Density-matrix bounds for HBOH as the B–O bond stretches, (7e, 7o)

The model geometry is planar Cs, with these bond lengths in Å: B–O 1.33; B–H1 1.22; O–H2 0.97. Angles: H1–B–O 126°, H2–O–B 116°. Dihedral: H1–B–O–H2 0°. From there B–O is set to r = 1.33, 1.6, 1.9, 2.3, 2.7 and 3.3 Å, the pieces moving rigidly. At each point H is the Coulomb Hamiltonian of 7 electrons in the 7 natural orbitals of a ²A′ CASSCF/cc-pVDZ solution, with 4 inner orbitals (4 a′) kept full. This finite model is defined by its integrals in double precision, and its lower bounds say nothing about the continuum.

Orbitals at 1.33 Å (Cs labels; main atomic weights):
1 (a′): σ(B–O, B–H1); B 2s 32%, O 2p 30%, H1 1s 27%
2 (a′): σ(B–O, B–H1); O 2p 40%, B 2p 30%
3 (a″): π(B–O); O 2p 86%, B 2p 13%
4 (a′): on B; B 2p 65%, B 2s 27%
5 (a″): π*(B–O); B 2p 57%, O 2p 10%, non-valence 33%
6 (a′): σ*(B–O, B–H1); B 2s 33%, B 2p 23%, H1 1s 20%
7 (a′): σ*(B–O, B–H1); B 2p 46%, H1 1s 26%, non-valence 18%

E(r) is H's lowest doublet eigenvalue, in millihartree (mEh) from −100.689 hartree. The correlation energy will mean its depth below Φ, the high-spin determinant of these orbitals with most weight in that state. How do the lower bounds hold up along this path, and what do they prove about its shape?

Energy bounds are rounded outwards (lower ones down, upper ones up). The gaps and percentages that follow come from the printed numbers.

⟨H⟩ is linear in the one- and two-electron density matrices (the moments), so its minimum under conditions that every state obeys is a lower bound, here certified in interval arithmetic. The minimizing moments are called the optimum. With annihilators a, occupations n = a†a and their total N, ⟨B†B⟩ ≥ 0 for any linear combination B of monomials aa (D), a†a† (Q) or a†a (G). For aaa (T1) or a†aa (T2), the three-electron terms cancel in ⟨B†B + BB†⟩ ≥ 0. With S_z = S = 1/2, the sum rules are ⟨X(N↑ − 4)⟩ = ⟨X(N↓ − 3)⟩ = ⟨XS₊⟩ = 0 for X = 1 or a†a.

Full CI gives the trial state Ψ (²A′), which is numerically exact, so the gaps below are the lower bounds' own slack.
r | natural occupations | weight of Φ | correlation energy | E ≤
1.33 Å | 1.98 1.98 1.97 1.00 0.03 0.02 0.01 | 0.97 | 65.5 | −65.930
1.6 Å | 1.98 1.97 1.97 1.00 0.03 0.03 0.02 | 0.96 | 75.2 | −35.624
1.9 Å | 1.98 1.97 1.95 1.00 0.05 0.03 0.02 | 0.95 | 84.1 | 28.611
2.3 Å | 1.98 1.98 1.86 1.01 0.13 0.02 0.02 | 0.91 | 98.8 | 99.902
2.7 Å | 1.99 1.98 1.81 1.00 0.19 0.02 0.01 | 0.83 | 84.4 | 130.723
3.3 Å | 1.99 1.98 1.90 1.00 0.10 0.02 0.01 | 0.94 | 48.1 | 129.529

Lower bounds, with each gap as a share of the correlation energy:
r | DQ | DQG | DQG+T1 | DQG+T1+T2
1.33 Å | −210.5 (221%) | −69.70 (5.8%) | −66.972 (1.6%) | −66.068 (0.21%)
1.6 Å | −212.5 (235%) | −40.14 (6.0%) | −37.146 (2.0%) | −35.900 (0.37%)
1.9 Å | −186 (255%) | 22.96 (6.7%) | 26.50 (2.5%) | 28.276 (0.40%)
2.3 Å | −199 (303%) | 92.85 (7.1%) | 97.63 (2.3%) | 99.730 (0.17%)
2.7 Å | −291 (500%) | 125.06 (6.7%) | 129.371 (1.6%) | 130.641 (0.097%)
3.3 Å | −418 (1138%) | 127.660 (3.9%) | 129.375 (0.32%) | 129.523 (0.012%)
mean seconds | 0.7 | 1.2 | 2.4 | 16

Next is the DQG optimum, uncertified. An eigenvalue is the least value of a condition's mean square over B with coefficients of norm 1 (– if above −10⁻⁵).
r | DQG gap | largest difference from Ψ's occupations | T1 eigenvalue | T2 eigenvalue | gap closed by T1
1.33 Å | 3.77 | 0.0029 | −0.0029 | −0.0050 | 72%
1.6 Å | 4.516 | 0.0041 | −0.0037 | −0.0065 | 66%
1.9 Å | 5.651 | 0.0067 | −0.0048 | −0.0083 | 63%
2.3 Å | 7.052 | 0.012 | −0.0081 | −0.013 | 68%
2.7 Å | 5.663 | 0.038 | −0.0076 | −0.011 | 76%
3.3 Å | 1.869 | 0.014 | −0.0047 | −0.0096 | 92%

At 1.33 Å, Ψ has the leading weights |2221000⟩ 0.969, |2201200⟩ 0.0076, |1121011⟩ 0.0043 (digits are occupations of that point's natural orbitals, in order). The DQG optimum violates T1, for example on orbitals 1 [σ(B–O, B–H1)], 3 [π(B–O)] and 5 [π*(B–O)]. For B = a₅↓a₃↓a₁↓ (braces are anticommutators), {B†, B} = n₁↓n₃↓n₅↓ + (1−n₁↓)(1−n₃↓)(1−n₅↓) = 1 − n₁↓ − n₃↓ − n₅↓ + n₁↓n₃↓ + n₁↓n₅↓ + n₃↓n₅↓ has the mean 0.0001 in Ψ, but −0.0009 in that optimum. Alone, this inequality gives E ≥ −69.68, closing 0.5% of the gap.

That optimum also violates T2, for example on orbitals 3 [π(B–O)], 5 [π*(B–O)] and 6 [σ*(B–O, B–H1)]. For B = a†₆↑a₅↓a₃↓, {B†, B} = n₃↓n₅↓(1−n₆↑) + (1−n₃↓)(1−n₅↓)n₆↑ = n₆↑ + n₃↓n₅↓ − n₃↓n₆↑ − n₅↓n₆↑ has the mean 0.0004 in Ψ, but −0.0005 in that optimum. Alone, this inequality gains next to nothing.

At 2.3 Å, where the DQG gap is largest in mEh, Ψ has the leading weights |2221000⟩ 0.907, |2201200⟩ 0.044, |2202100⟩ 0.013. The DQG optimum violates T2, for example on orbitals 1 [O 2pπ], 5 [σ*(B–O)] and 7 [outer O p]. For B = a†₅↓a₇↑a₁↑, {B†, B} = n₁↑(1−n₅↓)n₇↑ + (1−n₁↑)n₅↓(1−n₇↑) = n₅↓ − n₁↑n₅↓ + n₁↑n₇↑ − n₅↓n₇↑ has the rounded mean 0.000 in Ψ, but −0.002 in that optimum. Alone, this inequality gives E ≥ 93.00, closing 2.1% of the gap.

That optimum also violates T1, for example on orbitals 1 [O 2pπ], 3 [σ(B–O)] and 7 [outer O p]. For B = a₇↓a₃↓a₁↓, {B†, B} = n₁↓n₃↓n₇↓ + (1−n₁↓)(1−n₃↓)(1−n₇↓) = 1 − n₁↓ − n₃↓ − n₇↓ + n₁↓n₃↓ + n₁↓n₇↓ + n₃↓n₇↓ has the rounded mean 0.000 in Ψ, but −0.003 in that optimum. Alone, this inequality gives E ≥ 92.95, closing 1.4% of the gap.

At 3.3 Å, Ψ has the leading weights |2221000⟩ 0.936, |2201200⟩ 0.048, |2021020⟩ 0.0071. The DQG optimum violates T1, for example on orbitals 2 [σ(B–H1)], 3 [on B], 5 [B 2p] and 6 [σ*(B–H1)]. Take B₁ = a₆↑a₅↓a₃↓ and B₂ = a₆↑a₅↓a₂↓.
rounded mean of | Ψ | DQG
{B₁†, B₁} = n₃↓n₅↓n₆↑ + (1−n₃↓)(1−n₅↓)(1−n₆↑) = 1 − n₃↓ − n₅↓ − n₆↑ + n₃↓n₅↓ + n₃↓n₆↑ + n₅↓n₆↑ | 0.0010 | 0.0086
{B₂†, B₂} = n₂↓n₅↓n₆↑ + (1−n₂↓)(1−n₅↓)(1−n₆↑) | 0.0000 | −0.0008
{B₁†, B₂} = [n₅↓n₆↑ − (1−n₅↓)(1−n₆↑)]a†₃↓a₂↓ = −(1 − n₅↓ − n₆↑)a†₃↓a₂↓ | −0.0001 | −0.0046
The last column's −0.0008 for B₂ is already impossible, and the cross term makes it worse. For B = B₁ + 2B₂, ⟨B†B + BB†⟩ = 0.0086 − 4×0.0008 − 4×0.0046 = −0.0130, against 0.0006 in Ψ. Alone, this 2×2 block, the better of two tried, gives E ≥ 127.752, closing 4.9% of the gap.

One point's lower bound and another's upper bound enclose E(3.3 Å) − E(1.33 Å), which the trial energies put at 195.459.
conditions | at least | at most | width over that
DQG | 127.660 − (−65.930) = 193.59 | 129.529 − (−69.70) = 199.229 | 2.9%
DQG+T1 | 129.375 − (−65.930) = 195.305 | 129.529 − (−66.972) = 196.501 | 0.61%
DQG+T1+T2 | 129.523 − (−65.930) = 195.453 | 129.529 − (−66.068) = 195.597 | 0.074%
DQG proves that 1.33 Å is the lowest of these points in this orbital space, whereas DQ cannot rule out 1.6 Å, 1.9 Å, 2.3 Å, 2.7 Å or 3.3 Å.